CH₃⁸⁺ as a regular tetrahedron: a two-sided bound from Temple's inequality, with the next level bounded by Sturmians

An electron moves around these fixed nuclei, with positions (x, y, z) in bohr:
  1: charge 6 at (0.002, 0, 0.001)
  2: charge 1 at (−0.098, 0.1, −0.141)
  3: charge 1 at (−0.098, −0.1, −0.141)
  4: charge 1 at (−0.198, 0, 0.001)
E is the ground-state energy. In atomic units, without the constant repulsion between the nuclei, H = −∇²/2 + V, where V is the sum over the nuclei of −(charge)/(distance from the nucleus). Write Δ for ∇².
A variational calculation with many Gaussians gives E ≈ −30.990 (computed). It guides the search, but the proof does not rely on it. The task is to bound E from both sides, without a basis set. Proved bounds are rounded outwards at each step, and the window comes from the printed bounds.

Let E₁ be the next level among states that are even in y, as the lowest one is. On these states (H − E)(H − E₁) ≥ 0, as no level lies between. For a trial state with mean ⟨H⟩ < E₁ and variance σ² = ⟨H²⟩ − ⟨H⟩², that gives
  ⟨H⟩ − σ²/(E₁ − ⟨H⟩) ≤ E ≤ ⟨H⟩ (Temple's inequality).
E₁ may be replaced by a proved lower bound that is still above ⟨H⟩, but not by a variational estimate, which is too high. So first bound E₁ from below.

Let T = (k² − ∇²)/2. By the Birman–Schwinger principle, H has as many levels below −k²/2 as −kT⁻¹V has eigenvalues above k. For one nucleus of charge Z, that operator's eigenvalues are Z/n, and its eigenfunctions are the Sturmians of shell n, which are hydrogen-like orbitals that all have the exponent k. Keep the shells n ≤ N on each nucleus, and raise its other eigenvalues to Z/(N + 1). In the inner product ⟨f|T|g⟩, that gives
  −kT⁻¹V ≤ C + F,
where the number C is the sum of Z/(N + 1) over the nuclei, and F is the sum of Z(1/n − 1/(N + 1)) times the projection on each shell that is kept. F has finite rank, so its eigenvalues are those of a small matrix of the Sturmians' overlaps. These are polynomials times exponentials, such as (1 + kR) exp(−kR) for two 1s Sturmians a distance R apart. If C plus F's second largest eigenvalue on these states is at most k, then E₁ ≥ −k²/2. Each step tries one more shell on each group of nuclei, up to N = 3, and keeps the best if it gains enough. Here are the smallest such k, rounded up, as shells are added, where N is listed for the groups of nuclei {1} and {2, 3, 4}:
  N | size of the matrix | C | k | F's two largest eigenvalues | −k²/2, rounded down
  1, 1 | 3 | 4.500 | 4.82 | 3.938, 0.311 | −11.7
One more step, not shown, raises the bound by less than 5% of its distance from the computed E, so it is not kept. At k = 4.82, the condition was verified in interval arithmetic, which proves E₁ ≥ −11.7.

Terms that are alike share a coefficient, and are written as sums:
  Σ is over all the nuclei
  Σ_A is over nucleus 1
  Σ_B is over nuclei 2, 3 and 4
  Σ_K is over the pairs (1, 2), (1, 3) and (1, 4), 0.20 apart
Inside a sum, a is the electron's distance from the first nucleus and b from the second. So |∇a| = 1 and Δa = 2/a, and c = ∇a·∇b is the cosine of the angle between the directions to the two nuclei. Also r² = x² + y² + z².

Now take ψ = P, with P a combination of Slater-like functions, so that Hψ = VP − ΔP/2. The variance is the mean square of Hψ/ψ − ⟨H⟩, the deviation of the local energy. The tables of regions show where that is large, but do not steer the search. Each round scans a fixed list of functions, with exponents and constants sized from the variational calculation, skipping any that are nearly combinations of those in use. Of the candidates that do not raise ⟨H⟩ too far, it keeps the one that gives the least σ². The others shown are sampled afterwards, favouring a low σ² or ⟨H⟩ but leaving out near-ties with the one kept. These rounds are only computed, and the last state is then treated rigorously.

Using the computed E, draw an exponent at random near 0.9√(−2E), and round it. Start with equal orbitals on all the nuclei, P = Σ(exp(−7.1a)).
Then ⟨H⟩ ≈ −27.4 and σ² ≈ 410. Temple's correction is about 410/16 ≈ 26.

Round 1. The variance comes from these regions:
  region | probability | share of σ² | mean deviation there
  within 0.05 of nucleus 1 | 1% | 14% | −70
  within 0.05 of nucleus 2, 3 or 4 | 3% | 57% | 60
  in between | 83% | 29% | −1
  over 0.3 from every nucleus | 13% | under 0.5% | −0.8
Some of the candidates have these Laplacians:
  f = Σ_A(a exp(−20a)), Δf = Σ_A((2/a − 80 + 400a) exp(−20a)).
  f = Σ_K(exp(−5.68a − 1.42b)), Δf = Σ_K((−11.36/a − 2.84/b + 2.0164(17 + 8c)) exp(−5.68a − 1.42b)).
  f = Σ_A(exp(−7.1a)), Δf = Σ_A((50.41 − 14.2/a) exp(−7.1a)).
  f = Σ_K(ab exp(−5a − 5b)), Δf = Σ_K((2a/b + 2b/a − 10a(2 + c) − 10b(2 + c) + 2c + 50ab(1 + c)) exp(−5a − 5b)).
  f = Σ_K(b exp(−7.1a)), Δf = Σ_K((2/b − 14.2b/a + 50.41b − 14.2c) exp(−7.1a)).
  f = Σ_K(exp(−10a − 10b)), Δf = Σ_K((−20/a − 20/b + 200 + 200c) exp(−10a − 10b)).
With the coefficients that minimize σ² for each of the 83 candidates, the results include:
  function | its coefficient | ⟨H⟩ | σ²
  Σ_A(a exp(−20a)) | no gain (meaning under about 1%)
  Σ_K(exp(−5.68a − 1.42b)) | 20 | −30.93 | 5.04
  Σ_A(exp(−7.1a)) | 9.4 | −30.88 | 20.4
  Σ_K(ab exp(−5a − 5b)) | 24 | −26.73 | 291
  Σ_K(b exp(−7.1a)) | 5.9 | −28.58 | 123
  Σ_K(exp(−10a − 10b)) | no gain
Keep Σ_K(exp(−5.68a − 1.42b)). Rounded, P = Σ(exp(−7.1a)) + 20 Σ_K(exp(−5.68a − 1.42b)).
Then ⟨H⟩ ≈ −30.93 and σ² ≈ 5.0. Temple's correction is about 5.0/19 ≈ 0.26.

Round 2. The variance comes from these regions:
  region | probability | share of σ² | mean deviation there
  within 0.05 of nucleus 1 | 2% | 58% | −7
  within 0.05 of nucleus 2, 3 or 4 | 2% | 4% | −3.0
  in between | 83% | 24% | −0.1
  over 0.3 from every nucleus | 13% | 14% | 2.2
Some of the candidates have these Laplacians:
  f = Σ_K((b² − a²) exp(−20b)), Δf = Σ_K((40a²/b − 120b − 400a² + 80ac + 400b²) exp(−20b)).
  f = Σ_A(exp(−7.1a)/(0.5 + a)), Δf = Σ_A((−14.2/(a(0.5 + a)) + 50.41/(0.5 + a) − 2/(a(0.5 + a)²) + 14.2/(0.5 + a)² + 2/(0.5 + a)³) exp(−7.1a)).
  f = Σ_A(a exp(−7.1a)), Δf = Σ_A((2/a − 28.4 + 50.41a) exp(−7.1a)).
  f = Σ_B(exp(−10a)), Δf = Σ_B((100 − 20/a) exp(−10a)).
  f = Σ_B(a² exp(−10a)), Δf = Σ_B((6 − 60a + 100a²) exp(−10a)).
With the coefficients that minimize σ² for each of the 82 candidates, the results include:
  function | its coefficient | ⟨H⟩ | σ²
  Σ_K((b² − a²) exp(−20b)) | −28 | −30.933 | 4.55
  Σ_A(exp(−7.1a)/(0.5 + a)) | 1.9 | −30.958 | 1.30
  Σ_A(a exp(−7.1a)) | −12 | −30.982 | 0.986
  Σ_B(exp(−10a)) | −1.7 | −30.945 | 4.32
  Σ_B(a² exp(−10a)) | −52 | −30.958 | 3.11
Keep Σ_A(a exp(−7.1a)). Rounded, P = Σ(exp(−7.1a)) + 14 Σ_K(exp(−5.68a − 1.42b)) − 12 Σ_A(a exp(−7.1a)).
Then ⟨H⟩ ≈ −30.982 and σ² ≈ 0.99. Temple's correction is about 0.99/19 ≈ 0.052.

Round 3. The variance comes from these regions:
  region | probability | share of σ² | mean deviation there
  within 0.05 of nucleus 1 | 3% | 18% | within ±0.05
  within 0.05 of nucleus 2, 3 or 4 | 2% | 4% | 0.4
  in between | 84% | 69% | −0.1
  over 0.3 from every nucleus | 11% | 9% | 0.8
Some of the candidates have these Laplacians:
  f = Σ_K(exp(−3.55a − 3.55b)/(a + b)), Δf = Σ_K((−7.1/(a(a + b)) − 7.1/(b(a + b)) + 25.205(1 + c)/(a + b) − 2/(a(a + b)²) − 2/(b(a + b)²) + 14.2(1 + c)/(a + b)² + 4(1 + c)/(a + b)³) exp(−3.55a − 3.55b)).
  f = Σ_B(a² exp(−20a)), Δf = Σ_B((6 − 120a + 400a²) exp(−20a)).
  f = Σ_K((a + b) exp(−3.55a − 3.55b)), Δf = Σ_K((2/a − 7.1(a + b)/a + 2/b − 7.1(a + b)/b − 14.2(1 + c) + 25.205(1 + c)(a + b)) exp(−3.55a − 3.55b)).
  f = Σ_K((a + b)² exp(−3.55a − 3.55b)), Δf = Σ_K((4(a + b)/a − 7.1(a + b)²/a + 4(a + b)/b − 7.1(a + b)²/b + 4(1 + c) − 28.4(1 + c)(a + b) + 25.205(1 + c)(a + b)²) exp(−3.55a − 3.55b)).
  f = exp(−7.1√(0.03 + r²)), Δf = (50.41r²/(0.03 + r²) + 7.1r²/((0.03 + r²)√(0.03 + r²)) − 21.3/√(0.03 + r²)) exp(−7.1√(0.03 + r²)).
With the coefficients that minimize σ² for each of the 80 candidates, the results include:
  function | its coefficient | ⟨H⟩ | σ²
  Σ_K(exp(−10a − 10b)) | −1.6 | −30.985 | 0.395
  Σ_K(exp(−3.55a − 3.55b)/(a + b)) | −0.12 | −30.984 | 0.439
  Σ_B(a² exp(−20a)) | 29 | −30.982 | 0.910
  Σ_K((a + b) exp(−3.55a − 3.55b)) | 0.64 | −30.979 | 0.947
  Σ_K((a + b)² exp(−3.55a − 3.55b)) | −0.50 | −30.985 | 0.942
  Σ_A(exp(−7.1a)) | 2.6 | −30.979 | 0.828
  exp(−7.1√(0.03 + r²)) | 4.8 | −30.986 | 0.812
Keep Σ_K(exp(−10a − 10b)). Rounded, P = Σ(exp(−7.1a)) + 11 Σ_K(exp(−5.68a − 1.42b)) − 13 Σ_A(a exp(−7.1a)) − 1.6 Σ_K(exp(−10a − 10b)).
Then ⟨H⟩ ≈ −30.984 and σ² ≈ 0.40. Temple's correction is about 0.40/19 ≈ 0.021.
One more round finds a smaller σ², but it is below the search's preset floor on σ², so that state is not kept, and the search stops.

For the last state kept, integration with interval arithmetic on boxes, with separate bounds at the nuclei and far away, gives −30.9862 ≤ ⟨H⟩ ≤ −30.9827 and σ² ≤ 0.400. Temple's correction is at most 0.400/19.2 ≤ 0.0209, which proves −31.0071 ≤ E ≤ −30.9827, a window of 0.024.